33 particles with the Coulomb repulsion 1/r in a periodic 3D cell

33 identical classical particles lie in a periodic cell of volume 33, which is a cube. They and their images interact by v(r) = 1/r, in a uniform neutralizing background. Enclose e₀, the least value of the energy per particle e.

Bounds are rounded outwards (lower ones down, upper ones up). Gaps come from the printed bounds.

The edges are 3.208, 3.208, 3.208, and the wave exp(2πik·x) with indices (n₁ n₂ n₃) has k² = q/10.288, where q = n₁² + n₂² + n₃². Take Ewald's split v = s + w with s = erfc(√π r)/r, and let a hat denote the Fourier transform. Then e = b + ½ Σ s(r) + ½ Σ m ŵ(k). The first sum is over a particle's partners and images, averaged over particles, and the second over k ≠ 0, with m = |Σ exp(2πik·x)|²/1089. The constant is b = [−ŝ(0) − w(0)]/2 = −1.5. Both sums are nonnegative, and a particle's own images give 8.40×10⁻¹⁶, so e₀ ≥ −1.5000.

A Bravais lattice fits if its reciprocal basis has integer indices with determinant ±33. The best found are:
basis | q | first three r (partners) | ½ Σ s | ½ Σ m ŵ | e, at most
(3 1 0) (2 −1 −3) (2 −3 0) | 10, 14, 13 | 1.042 (2), 1.069 (2), 1.091 (2) | 0.0291 | 0.0331 | −1.4378
(1 3 0) (1 −1 −3) (3 −2 0) | 10, 11, 13 | 1.001 (2), 1.056 (2), 1.069 (2) | 0.0321 | 0.0363 | −1.4316
(1 −3 0) (1 −1 −3) (3 2 0) | 10, 11, 13 | 0.942 (2), 1.069 (2), 1.158 (2) | 0.03453 | 0.03741 | −1.4280
(1 0 3) (1 −3 0) (3 2 0) | 10, 10, 13 | 0.967 (2), 1.069 (4), 1.206 (4) | 0.0344 | 0.0393 | −1.4263
The best of 304 numerical descents is lower by 0.0016. A particle's nearest partners average 9.39 at 1.04–1.17, 0.12 at 1.19, 2.06 at 1.21–1.26, 0.24 at 1.28–1.29, 0.12 at 1.32 and 0.42 at 1.37–1.38, and its verified energy gives e₀ ≤ −1.4394.

Following Delsarte and Yudin, move a function g(x) = Σ g_k cos(2πk·x)/33 from the first sum to the second. Both stay nonnegative if g lies below s summed over images and g_k ≥ −ŵ(k), and the bound rises by [g₀ − g(0)]/2. Linear programs find g, and Taylor bounds on boxes prove the inequality. Gaps are relative to the 0.0606 between b and the upper bound. Unused waves have g_k = 0, so their ½ Σ m ŵ is dropped, which is listed for the best trial on the same scale. The relaxed (dual) optimum can give an unused wave an impossible m ≤ −0.002, and the first with k² < 5.5 is named.
q up to | waves | lower bound | gap | dropped | violated | seconds
3 | 26 | −1.4969 | 95% | 53% | m(2 0 0) = −0.77 | 0.1
6 | 80 | −1.4793 | 66% | 53% | m(2 2 0) = −0.15 | 0.3
12 | 178 | −1.4756 | 60% | 33% | m(4 1 0) = −0.055 | 0.4
25 | 514 | −1.4472 | 13% | 0.11% | m(4 3 1) = −0.064 | 0.9
37 | 948 | −1.4467 | 12% | under 0.1% | m(5 4 1) = −0.053 | 2.6
50 | 1502 | −1.4467 | 12% | under 0.1% | m(7 1 1) = −0.035 | 3.1
So −1.4467 ≤ e₀ ≤ −1.4394.

Some waves of the best certificate, with m averaged over those related by symmetry (uncertified; 0 means zero within the solvers' tolerance):
indices | number | q | k | ŵ | ŵ + g_k | m, relaxed | m, trial
(1 0 0) | 6 | 1 | 0.312 | 2.41 | 2.41 | 0 | 2×10⁻⁶
(1 1 0) | 12 | 2 | 0.441 | 0.889 | 0.870 | 0 | 4×10⁻⁵
(1 1 1) | 8 | 3 | 0.540 | 0.437 | 0.412 | 0 | 1×10⁻⁶
(2 0 0) | 6 | 4 | 0.624 | 0.241 | 0.215 | 0 | 1×10⁻⁶
(2 1 0) | 24 | 5 | 0.697 | 0.142 | 0.115 | 0 | 9×10⁻⁵
(2 1 1) | 24 | 6 | 0.764 | 0.0874 | 0.0619 | 0 | 0.0001
(2 2 0) | 12 | 8 | 0.882 | 0.0356 | 0.0157 | 0 | 0.0001
(2 2 1) | 24 | 9 | 0.935 | 0.0233 | 0.00755 | 0 | 0.0092
(3 0 0) | 6 | 9 | 0.935 | 0.0233 | 0.00681 | 0 | 0.0056
(3 1 0) | 24 | 10 | 0.986 | 0.0155 | 0.0022 | 0 | 0.036
(3 1 1) | 24 | 11 | 1.034 | 0.0104 | 0 | 0.029 | 0.019
(2 2 2) | 8 | 12 | 1.080 | 0.00699 | 0.00035 | 0 | 0.0043
(3 2 0) | 24 | 13 | 1.124 | 0.00476 | 0 | 0.27 | 0.19
(3 2 1) | 48 | 14 | 1.167 | 0.00325 | 0 | 0.10 | 0.096
(4 0 0) | 6 | 16 | 1.247 | 0.00155 | 0 | 0.24 | 9×10⁻⁶
(3 2 2) | 24 | 17 | 1.285 | 0.00107 | 0.00064 | 0 | 0.0082
(4 1 0) | 24 | 17 | 1.285 | 0.00107 | 0.00039 | 0 | 0.054
(3 3 0) | 12 | 18 | 1.323 | 0.000746 | 0.0014 | 0 | 0.0014
(4 1 1) | 24 | 18 | 1.323 | 0.000746 | 0.00060 | 0 | 0.012
Over all waves, and from unrounded values, the trial's ½ Σ (ŵ + g_k) m is 50% of the gap, with 13% from (3 1 0), and its pairs' s − g is the rest.

The infinite bcc crystal has e = −1.4442. That lies within the enclosure, so no frustration is proved.